A particle in a floor plan of 14 rectangles

· · A · · ·
· · B C · ·
· D E F G H
I J K L M ·
· · N · · ·

The columns are 1, 2, 2, 2, 2 and 2 wide, and the rows, from the top, 1, 3, 1, 3 and 3 high. Bound the lowest eigenvalue λ of the continuum −∇² in the lettered region, with ψ = 0 on its walls. Which shared edges matter most to the lower bound?

Bounds are rounded outwards (lower ones down, upper ones up). Gaps and losses come from the printed bounds.

Enlarging the region lowers λ, so the enclosing 11×11 box gives λ ≥ π²(1/121 + 1/121) ≥ 0.1631. Rounding it into a disc of the same area 57 also lowers it (Faber–Krahn), so λ ≥ 2.4048²π/57 ≥ 0.3187. Along a wall-to-wall chord of length ℓ, the kinetic energy is at least π²/ℓ² per unit probability. Summed over the axis-parallel chords through a point, 1/ℓ² is 1/121 + 1/100 = 221/12100 in E; 1/121 + 1/81 = 202/9801 in K; 1/100 + 1/49 = 149/4900 in F; 1/81 + 1/49 = 130/3969 in L; 1/121 + 1/16 = 137/1936 in B; 1/100 + 1/16 = 29/400 in D and G; and no less in A, C, H, I, J, M and N. So λ ≥ 221π²/12100 ≥ 0.1802.

The inscribed 8×4 rectangle DEFGJKLM gives λ ≤ 5π²/64 ≤ 0.7711. A better trial state mixes the normalized ground states of three rectangles, each extended by zero: u₁ on DEFGJKLM (8×4, level 0.7711), u₂ on BCEFKL (4×7, level 0.8183) and u₃ on ABEKN (2×11, level 2.549). Where they overlap, (∫uᵢuⱼ, ∫∇uᵢ·∇uⱼ) is (0.591, 0.211) for u₁u₂; (0.427, 0.101) for u₁u₃; (0.531, 0.372) for u₂u₃. These are rounded to the safe side, and ψ = 10u₁ + 8u₂ + u₃ has ∫ψ² ≥ 276.596 and ∫|∇ψ|² ≤ 173.7622, so λ ≤ 0.6283.

Hersch's method gives each shared edge its own number p, and adds p∫ψ² over that edge to the energy on one side and −p∫ψ² on the other, which changes nothing in total. Each rectangle then separates into intervals with these Robin coefficients at their ends (∞ at walls), and λ is at least the lowest rectangle's level. The table gives each interval's two coefficients and its ground state, with rounded constants and coordinates measured within the rectangle, and adds up the exact levels, each rounded down.

rectangle | x ends: ground state | y ends: ground state | level ≥
A | (∞, ∞): sin(πx/2) | (−1.58, ∞): sinh(1.40(1−y)) | 2.467 − 1.956 = 0.511
B | (∞, 0.04): sin(0.810x) | (−0.46, 1.58): sinh(0.419(3−y) + 0.27) | 0.656 − 0.176 = 0.480
C | (−0.04, ∞): sin(0.759(2−x)) | (−0.42, ∞): sinh(0.302(3−y)) | 0.576 − 0.092 = 0.484
D | (∞, −0.84): sinh(0.765x) | (−0.61, ∞): sin(1.04(1−y)) | −0.585 + 1.082 = 0.497
E | (0.84, 0): cos(0.512(2−x)) | (−0.15, 0.46): cos(0.467y + 0.31) | 0.261 + 0.218 = 0.479
F | (0, 1.08): cos(0.550x) | (−0.16, 0.42): cos(0.421y + 0.36) | 0.302 + 0.177 = 0.479
G | (−1.08, 3.06): sinh(1.07(2−x) + 0.36) | (−0.39, ∞): sin(1.27(1−y)) | −1.136 + 1.622 = 0.486
H | (−3.06, ∞): sinh(3.06(2−x)) | (∞, ∞): sin(πy) | −9.364 + 9.869 = 0.505
I | (∞, −1.19): sinh(0.769x) | (∞, ∞): sin(πy/3) | −0.593 + 1.096 = 0.503
J | (1.19, −0.42): sinh(0.276x + 0.24) | (∞, 0.61): sin(0.751y) | −0.077 + 0.563 = 0.486
K | (0.42, 0.11): cos(0.475x − 0.72) | (1.41, 0.15): sin(0.505y + 0.34) | 0.226 + 0.255 = 0.481
L | (−0.11, 0.5): sin(0.332(2−x) + 0.59) | (∞, 0.16): sin(0.609y) | 0.110 + 0.371 = 0.481
M | (−0.5, ∞): (2−x) | (∞, 0.39): sin(0.694y) | 0.481
N | (∞, ∞): sin(πx/2) | (∞, −1.41): sinh(1.41y) | 2.467 − 1.987 = 0.480

Hence λ ≥ 0.479, set by E and F. Subdividing tightens this. Each row below uses the optimal p on its grid for the lower bound, and Rayleigh–Ritz with piecewise biquadratic functions for the upper one. Graded parts grow as 1:3:5:… from both ends.

parts per side | numbers p | functions | lower | upper | gap/upper | time
1 | 17 | 35 | 0.482 | 0.531 | 9.2% | 9 ms
2 equal | 90 | 181 | 0.495 | 0.524 | 5.5% | 20 ms
4 equal | 404 | 809 | 0.507 | 0.521 | 2.7% | 50 ms
8 equal | 1704 | 3409 | 0.5135 | 0.5197 | 1.2% | 0.1 s
8 graded | 1704 | 3409 | 0.5162 | 0.5192 | 0.58% | 0.1 s
16 graded | 6992 | 13985 | 0.51819 | 0.51904 | 0.16% | 0.7 s

The certificate's 0.479 closes 80% of the gap between Faber–Krahn's 0.3187 and the upper bound 0.51904.

The undivided rectangles give 0.4820 with optimal p. Here one edge at a time is held at p = 0, a plain Neumann cut, and the others are re-optimized.

edge | size of its best p | λ ≥ | loss
K–N | 1.41 | 0.4052 | 0.0768
J–K | 0.43 | 0.4237 | 0.0583
L–M | 0.50 | 0.4413 | 0.0407
B–E | 0.46 | 0.4446 | 0.0374
C–F | 0.42 | 0.4507 | 0.0313
F–G | 1.08 | 0.4532 | 0.0288
I–J | 1.20 | 0.4563 | 0.0257
D–J | 0.62 | 0.4570 | 0.0250
D–E | 0.84 | 0.4584 | 0.0236
F–L | 0.16 | 0.4718 | 0.0102
K–L | 0.11 | 0.4720 | 0.0100
E–K | 0.15 | 0.4723 | 0.0097
A–B | 1.59 | 0.4756 | 0.0064
G–M | 0.39 | 0.4771 | 0.0049

No other edge costs more than the last row. The largest p, 3.06 at G–H, isn't the most needed: its two rectangles hold 0.6% of the best trial state, and those of K–N hold 30%.